Consistent marginals for the spin-(½, 1) Heisenberg chain with four-spin exchange

Each cell n ∈ ℤ has spins aₙ and bₙ of lengths ½ and 1 (ħ = 1), and

H = Σₙ [aₙ·bₙ + bₙ·aₙ₊₁ − 0.5 [(aₙ·bₙ)(aₙ₊₁·bₙ₊₁) + (bₙ·aₙ₊₁)(bₙ₊₁·aₙ₊₂)]].

Bound the ground-state energy per cell, e, by requiring a cluster's density matrix to look translation invariant.

Gaps and percentages come from the printed, rounded numbers, unless stated otherwise.

On the consecutive sites b₁, a₂, b₂, a₃, b₃ (written b₁…b₃), sharing each term equally among its copies gives

K = (1/2) (a₂·b₂ + a₃·b₃ + b₁·a₂ + b₂·a₃) − (1/2) [(a₂·b₂)(a₃·b₃) + (b₁·a₂)(b₂·a₃)],

whose translates add up to H. The lowest sectors of K begin at −1.533 for total spin 0 (4 multiplets), −1.837 for 1 (9) and −2.09001 for 2 (8). The lowest is a root of 128λ⁴ + 112λ³ − 268λ² + 113λ − 13. So e ≥ −2.0901 (bounds are verified and rounded outwards). Averaged over translations, the true state has the same reduced density matrix (marginal) on b₁a₂b₂ and b₂a₃b₃, and minimizing ⟨K⟩ under that condition raises the bound to −2.0707. To see what matters, each row below requires one more operator to have the same mean on all its copies in the cluster. Each was picked for its gain and simplicity, from up to 13 tried at that step. Any last rows that gained almost nothing are left out.

operator | copies' means in the previous optimal density matrix | e ≥ | part of the full gain so far | lost if only this row is dropped (from unrounded values)
{aₙ₊₁·bₙ, bₙ·bₙ₊₁} (anticommutator) | −1.36, −1.46 | −2.0816 | 44% | 9%
bₙ·bₙ₊₁ | 0.937, 0.886 | −2.0725 | 91% | under 0.1%
{bₙ·bₙ₊₁, bₙ₊₁·aₙ₊₁} (anticommutator) | −1.406, −1.384 | −2.0708 | 99.5% | 9%

The multipliers of these conditions add terms that cancel between translates. Rounded, they give the certificate

K′ = 0.5 a₂·b₂ + 0.5 a₃·b₃ + 0.5 b₁·a₂ + 0.5 b₂·a₃ − 0.5 (a₂·b₂)(a₃·b₃) − 0.5 (b₁·a₂)(b₂·a₃) + 0.15 {a₂·b₁, b₁·b₂} − 0.15 {a₃·b₂, b₂·b₃} − 0.15 {b₁·b₂, b₂·a₂} + 0.15 {b₂·b₃, b₃·a₃}.

The multiplier of bₙ·bₙ₊₁ rounds to zero. For total spin 0, with b₁ + a₂ and b₁ + a₂ + b₂ of lengths (½, ½), (3/2, ½), (½, 3/2) or (3/2, 3/2), the matrix is [[13/15, 29√2/60, 29√2/60, 0], [29√2/60, −69/40, 0, √5/12], [29√2/60, 0, −69/40, √5/12], [0, √5/12, √5/12, 1/3]]. The lowest sectors of K′ begin at −2.0719 for total spin 0, −2.039 for 1 and −2.071 for 2. The lowest is a root of 200λ³ + 105λ² − 557λ + 174. So e ≥ −2.0719. The last row's −2.0708 uses the multipliers before rounding, and the full −2.0707 uses all the conditions, in separate certificates.

On a₁…b₃, equal shares give −2.182, and equal marginals on a₁…b₂ and a₂…b₃ give −2.052.

operator | copies' means in the previous optimal density matrix | e ≥ | part of the full gain so far | lost if only this row is dropped (from unrounded values)
aₙ·bₙ | −0.95, −0.62, −0.57 | −2.090 | 71% | 58%
aₙ·bₙ₊₁ | −0.63, −0.32 | −2.067 | 88% | 20%
{aₙ₊₁·bₙ, bₙ·bₙ₊₁} (anticommutator) | −1.34, −1.44 | −2.058 | 95% | 6%
(bₙ·bₙ₊₁)² | 1.021, 1.006 | −2.056 | 97% | 0.6%
(aₙ·aₙ₊₁)(bₙ·bₙ₊₁) | 0.187, 0.194 | −2.055 | 98% | 0.5%

Rounded, the multipliers of these conditions give

K″ = −0.1 a₁·b₁ + 0.5 a₂·b₂ + 0.6 a₃·b₃ + 0.5 b₁·a₂ + 0.5 b₂·a₃ − 0.25 (a₁·b₁)(a₂·b₂) − 0.25 (a₂·b₂)(a₃·b₃) − 0.5 (b₁·a₂)(b₂·a₃) − 0.2 a₁·b₂ + 0.2 a₂·b₃ + 0.1 {a₂·b₁, b₁·b₂} − 0.1 {a₃·b₂, b₂·b₃} + 0.2 (b₁·b₂)² − 0.2 (b₂·b₃)² − 0.2 (a₁·a₂)(b₁·b₂) + 0.2 (a₂·a₃)(b₂·b₃).

The lowest sectors of K″ begin at −1.976 for total spin ½, −2.0574 for 3/2 and −2.054 for 5/2. So e ≥ −2.058. The last row's −2.055 uses the multipliers before rounding, and the full −2.052 uses all the conditions, in separate certificates.

Matrix-product states of bond dimension χ give e ≤ −1.994 (χ = 2), −2.02239 (χ = 4), −2.0237 (χ = 8) and −2.0238 (χ = 16 to 32). The best product state found has −1.2500, so the correlation energy is about 0.7738. The table's three lower bounds impose no condition, equal means for the terms of H, and equal marginals. The gap from the third to −2.0238 is given relative to the correlation energy.

best cluster tried of each length | states | no condition | terms of H | marginals | gap | time
b₁…b₃ | 108 | −2.0901 | −2.089 | −2.0707 | 6.1% | 0.1 s
a₁…b₃ | 216 | −2.182 | −2.086 | −2.052 | 3.6% | 0.1 s
b₁…b₄ | 648 | −2.061 | −2.043 | −2.0304 | 0.85% | 0.3 s
a₁…b₄ | 1296 | −2.134 | −2.043 | −2.0299 | 0.79% | 0.5 s
b₁…b₅ | 3888 | −2.050 | −2.035 | −2.0254 | 0.21% | 7 s

Hence −2.0254 ≤ e ≤ −2.0238. The lower bound comes from the marginals on b₁…b₅, by a separate certificate that is not printed. On b₁…b₅, operators outside H close 86% of the gap left at −2.035.

uncertified mean | optimum on 5 spins | on 9 | trial state
aₙ·bₙ | −0.729 | −0.721 | −0.721
bₙ·aₙ₊₁ | −0.729 | −0.721 | −0.721
(aₙ·bₙ)(aₙ₊₁·bₙ₊₁) | 0.613 | 0.583 | 0.582
(bₙ·aₙ₊₁)(bₙ₊₁·aₙ₊₂) | 0.613 | 0.583 | 0.582
{aₙ₊₁·bₙ, bₙ·bₙ₊₁} | −1.398 | −1.332 | −1.328
bₙ·bₙ₊₁ | 0.906 | 0.853 | 0.850
{bₙ·bₙ₊₁, bₙ₊₁·aₙ₊₁} | −1.398 | −1.332 | −1.328

With coefficient g on O = (aₙ·bₙ)(aₙ₊₁·bₙ₊₁) + (bₙ·aₙ₊₁)(bₙ₊₁·aₙ₊₂), equal marginals within a₁…b₄ and freshly optimized trial states with χ ≤ 16 give:

g | e ≥ | e ≤ | product state | gap | ⟨O⟩ at the optimum | in the trial state
−0.25 | −1.7390 | −1.7352 | −1.1250 | 0.62% | 1.151 | 1.143
−0.5 | −2.0299 | −2.0238 | −1.2500 | 0.79% | 1.175 | 1.164
−0.75 | −2.3256 | −2.3164 | −1.3750 | 0.98% | 1.190 | 1.177
−1 | −2.625 | −2.611 | −1.500 | 1.3% | 1.200 | 1.185
−1.5 | −3.228 | −3.206 | −1.750 | 1.5% | 1.212 | 1.194